How much frustration a ferromagnet on a six-coordinated trigonal net survives, J = (−1, −0.5, J₃)

Spins 1/2 sit on an infinite six-coordinated trigonal net. Its 3D cell has three sites (A1 to A3), and A3(−1,0,1) is A3 shifted by (−1,0,1) cells. Each cell's nine bonds form three symmetry classes:
class 1, J₁ = −1: A1–A2, A1–A3(−1,0,1), A2–A3(−1,0,−1) (making chains)
class 2, J₂ = −0.5: A1–A2(0,1,1), A1–A3(0,1,0), A2–A3 (making chains)
class 3, J₃ > 0: A1–A1(1,1,0), A2–A2(0,1,0), A3–A3(1,0,0) (making chains)
H = Σ J Sᵢ·Sⱼ counts each bond once, with ħ = 1. Bound J₃*, the largest J₃ at which the fully polarized state is a ground state.

Bounds are rounded outwards (lower ones down, upper ones up), and a tiny safety margin can shift even round values. Gaps and percentages come from the printed bounds.

Let p₁, p₂, p₃ average the singlet projector Π = 1/4 − S·S by class. A cell's energy exceeds the polarized state's by 3p₁ + 1.5 p₂ − 3J₃p₃. Three spins obey aΠ₁₂ + bΠ₂₃ ≥ Π₁₃/(1/a + 1/b) for a, b > 0, like conductances in series. The path A1–A2(0,1,1)–A3(0,1,1)–A1(1,1,0) spans a class-3 bond. Sharing each ferromagnetic coupling among that path's symmetry copies gives 1 to its one class-1 bond and 1/4 to each of its two class-2 bonds. So J₃* ≥ 1/(1 + 2 × 4) = 1/9.

To test a magnon, tilt the spins by small angles proportional to u = 6, 5, −4 on A1, A2, A3, changing sign with each step along the second or third axis. A bond's Π is then proportional to (Δu)², and by class Σ(Δu)² is 2 × 1² + 2² = 6, 1² + 2² + 9² = 86 and 10² + 12² = 244. So J₃* ≤ (6 + 0.5 × 86)/244 = 49/244 < 0.201.

This optimized state lies below the polarized one for J₃ over its entry, by interval arithmetic.
state | J₃* ≤
one magnon, with Bloch phases (120°, 120°, −162°) per cell | 0.152
A search for compact bound states of two, three or four magnons found none that beats one magnon.

Spread the coefficients of 3p₁ + 1.5 p₂ − 3J₃p₃ over a cluster to make an operator W, perhaps with added terms whose weights cancel over equivalent places. If W ≥ 0, then summing its symmetry copies shows that no state lies below the polarized one, so J₃* ≥ J₃. Here are six of 50 clusters tried with tuned weights, each the best trade-off of bound and simplicity in its size range, except V, picked as a weaker contrast:
I, a square with two of its 16 neighbours: A1, A2, A2(0,1,0), A3(0,1,0), A1(0,0,−1), A1(0,1,0)
II, A1 with five of its six neighbours and two further sites: A1, A3(0,1,0), A2(0,1,1), A2, A3(−1,0,1), A1(−1,−1,0), A2(0,1,0), A2(−1,0,1)
III, a hexagon with five of its 22 neighbours: A1, A2, A3, A1(0,−1,0), A2(0,0,1), A2(0,1,1), A3(−1,0,0), A1(1,0,0), A3(0,0,1), A3(−1,0,1), A2(0,−1,0)
IV, a hexagon with seven of its 23 neighbours: A1, A2, A2(0,−1,0), A1(0,−1,0), A2(0,0,1), A2(0,1,1), A3, A3(−1,0,0), A1(−1,−1,0), A1(1,0,0), A3(0,0,1), A3(−1,0,1), A3(−1,−1,1)
V, a hexagon with seven of its 23 neighbours: A1, A3(0,1,0), A3(1,1,0), A1(1,0,0), A3(0,0,1), A3(−1,0,1), A2(1,1,1), A2(0,0,1), A1(0,−1,0), A2(0,1,1), A1(1,1,0), A2(1,1,0), A2(1,0,0)
VI, a hexagon with eight of its 22 neighbours: A1, A2, A3, A1(0,−1,0), A2(0,0,1), A2(0,1,1), A3(−1,0,0), A1(1,0,0), A3(0,0,1), A3(−1,0,1), A2(0,−1,0), A3(0,1,0), A2(0,1,0), A3(−1,1,0)
The table has the best J₃ at which a search by Newton's method certified each, to 0.001, with the number of free weights in brackets.
cluster | sites | equal weights | tuned weights | added pair terms | added four-site terms | gap relative to 0.152 | seconds
I | 6 | 0.071 | 0.111 (3) | 0.111 (4) | none free | 27% | 0.3
II | 8 | 0.090 | 0.111 (6) | 0.111 (9) | 0.111 (12) | 27% | 0.5
III | 11 | 0.044 | 0.119 (12) | 0.121 (29) | not run | 20% | 13
IV | 13 | 0.033 | 0.119 (15) | 0.124 (46) | not run | 18% | 78
V | 13 | 0.040 | 0.115 (15) | 0.123 (43) | not run | 19% | 50
VI | 14 | 0.045 | 0.119 (17) | 0.125 (53) | not run | 18% | 70

At J₃ = 0.11, number the sites of I from 1 to 6 and share out these weights evenly:
Π, class 1, total 3: 2.993 over 1–2; 0.007 over 3–6
Π, class 2, total 1.5: 0.748 over 1–4; 0.749 over 3–4; 0.003 over 3–5
Π, class 3, total −0.33: −0.33 over 2–3
Interval Cholesky factorization proves W ≥ 0.00099 outside the polarized multiplet, where it vanishes, so J₃* ≥ 0.11. The table's 0.111 comes from a separate certificate at that J₃, with the weights tuned to seven decimals.

The best lower bound is the table's entry for VI with added pair terms, whose certificate isn't printed. So 0.125 ≤ J₃* ≤ 0.152. Cluster VI closes 34% of the distance from 1/9 to 0.152. No state tried beats the single magnon's 0.152, but the bounds leave room for one.